Anticommuting sets for the transverse-field Ising model on an infinite chain with third-neighbour bonds

Each site has a spin ½ with Pauli matrices X, Y, Z, and a string is a product of these. H is the sum of h over all shifts of the site numbers. Enclose the ground-state energy per site, e₀, for
  (a) h = Z₁Z₂ + Z₁Z₄ − 2X₁
  (b) h = 3Z₁Z₂ + Z₁Z₄ − 2X₁
  (c) h = −3Z₁Z₂ − 3Z₁Z₄ − 2X₁

Bounds are rounded outwards (lower ones down, upper ones up). Percentages come from the rounded numbers as printed.

(a) Giving each term its own lowest eigenvalue, e₀ ≥ −4. After averaging the state over shifts, a string and its shifts have the same mean. These terms anticommute:
  Z₁Z₂ with X₁, X₂
  Z₁Z₄ with X₁, X₄
A sum Σ aP of mutually anticommuting strings squares to Σ a², so it is at least −√(Σ a²). Splitting the terms into such groups,
  −2X₁ + Z₁Z₂ ≥ −√(4 + 1) = −√5
  Z₁Z₄ ≥ −1
and e₀ ≥ −1 − √5 ≥ −3.2361.

Putting a = ⟨P⟩ gives Σ⟨P⟩² ≤ 1 on any such set. These inequalities can be added with weights, even where the sets overlap. The weighted sets
  1 × {Z₁Z₂, X₁}
  1 × {Z₁Z₄, X₁}
add up to ⟨Z₁Z₂⟩² + ⟨Z₁Z₄⟩² + 2⟨X₁⟩² ≤ 2. By Cauchy–Schwarz, with each squared coupling divided by its coefficient in that sum,
  ⟨h⟩² ≤ 2·(1 + 1 + 4/2) = 8,
so e₀ ≥ −2√2 ≥ −2.8285.

For an upper bound, take these blocks side by side (unnormalized, with Z = 1 on ↑), repeated every two sites:
  |↑⟩ + 4|↓⟩ on site 1, with ⟨X₁⟩ = 8/17, ⟨Z₁⟩ = −15/17
  4|↑⟩ + |↓⟩ on site 2, with ⟨X₂⟩ = 8/17, ⟨Z₂⟩ = 15/17
A term's mean is the product of its parts' means in the blocks. The terms of h and of its shift by 1 give e₀ ≤ [(−15/17)·(15/17) + (−15/17)·(15/17) − 2·(8/17) + (15/17)·(−15/17) + (15/17)·(−15/17) − 2·(8/17)]/2 = −722/289 ≤ −2.4982.

Hence −2.8285 ≤ e₀ ≤ −2.4982, a gap of 13% of the trial energy's depth below the spectrum's mean (at 0). A ring of 12 sites gives −2.514 (uncertified).

(b) Term by term, e₀ ≥ −6. Grouping the terms,
  −2X₁ + 3Z₁Z₂ ≥ −√(4 + 9) = −√13
  Z₁Z₄ ≥ −1
and e₀ ≥ −1 − √13 ≥ −4.6056.

The weighted sets
  3 × {Z₁Z₂, X₁}
  1 × {Z₁Z₄, X₁}
add up to 3⟨Z₁Z₂⟩² + ⟨Z₁Z₄⟩² + 4⟨X₁⟩² ≤ 4. By Cauchy–Schwarz,
  ⟨h⟩² ≤ 4·(9/3 + 1 + 4/4) = 20,
so e₀ ≥ −2√5 ≥ −4.4722.

For an upper bound, take these blocks side by side, repeated every two sites:
  |↑⟩ + 7|↓⟩ on site 1, with ⟨X₁⟩ = 7/25, ⟨Z₁⟩ = −24/25
  7|↑⟩ + |↓⟩ on site 2, with ⟨X₂⟩ = 7/25, ⟨Z₂⟩ = 24/25
The terms of h and of its shift by 1 give e₀ ≤ [3·(−24/25)·(24/25) + (−24/25)·(24/25) − 2·(7/25) + 3·(24/25)·(−24/25) + (24/25)·(−24/25) − 2·(7/25)]/2 = −4.2464.

Hence −4.4722 ≤ e₀ ≤ −4.2464, a gap of 5.3% of the trial energy's depth below the spectrum's mean (at 0). A ring of 12 sites gives −4.252.

(c) Term by term, e₀ ≥ −8. Grouping the terms,
  −2X₁ − 3Z₁Z₂ ≥ −√(4 + 9) = −√13
  −3Z₁Z₄ ≥ −3
and e₀ ≥ −3 − √13 ≥ −6.6056.

The weighted sets
  1 × {Z₁Z₂, X₁}
  1 × {Z₁Z₄, X₁}
add up to ⟨Z₁Z₂⟩² + ⟨Z₁Z₄⟩² + 2⟨X₁⟩² ≤ 2. By Cauchy–Schwarz,
  ⟨h⟩² ≤ 2·(9 + 9 + 4/2) = 40,
so e₀ ≥ −2√10 ≥ −6.3246.

For an upper bound, start from the uniform mixture with Z₁Z₂ = Z₂Z₃ = 1, repeated every two sites. With c = cos θ and s = sin θ, U = exp(iθG/2) has U†PU = cP + i·sPG if P anticommutes with G. Apply U, with all its repeats, in turn for
  G = Z₂Y₃, c₁ = 40/41, s₁ = −9/41
  G = Z₁Y₂, c₂ = 40/41, s₂ = −9/41
Only products of the fixed strings have nonzero means in the starting state, so ⟨Z₁Z₂⟩ = ⟨Z₁Z₄⟩ = ⟨Z₂Z₃⟩ = ⟨Z₂Z₅⟩ = c₁c₂ = 1600/1681, ⟨X₁⟩ = −s₁c₂ = 360/1681, ⟨X₂⟩ = −c₁s₂ = 360/1681. The terms of h and of its shift by 1 give e₀ ≤ [−3·(1600/1681) − 3·(1600/1681) − 2·(360/1681) − 3·(1600/1681) − 3·(1600/1681) − 2·(360/1681)]/2 ≤ −6.1392.

Hence −6.3246 ≤ e₀ ≤ −6.1392, a gap of 3.0% of the trial energy's depth below the spectrum's mean (at 0). A ring of 12 sites gives −6.167.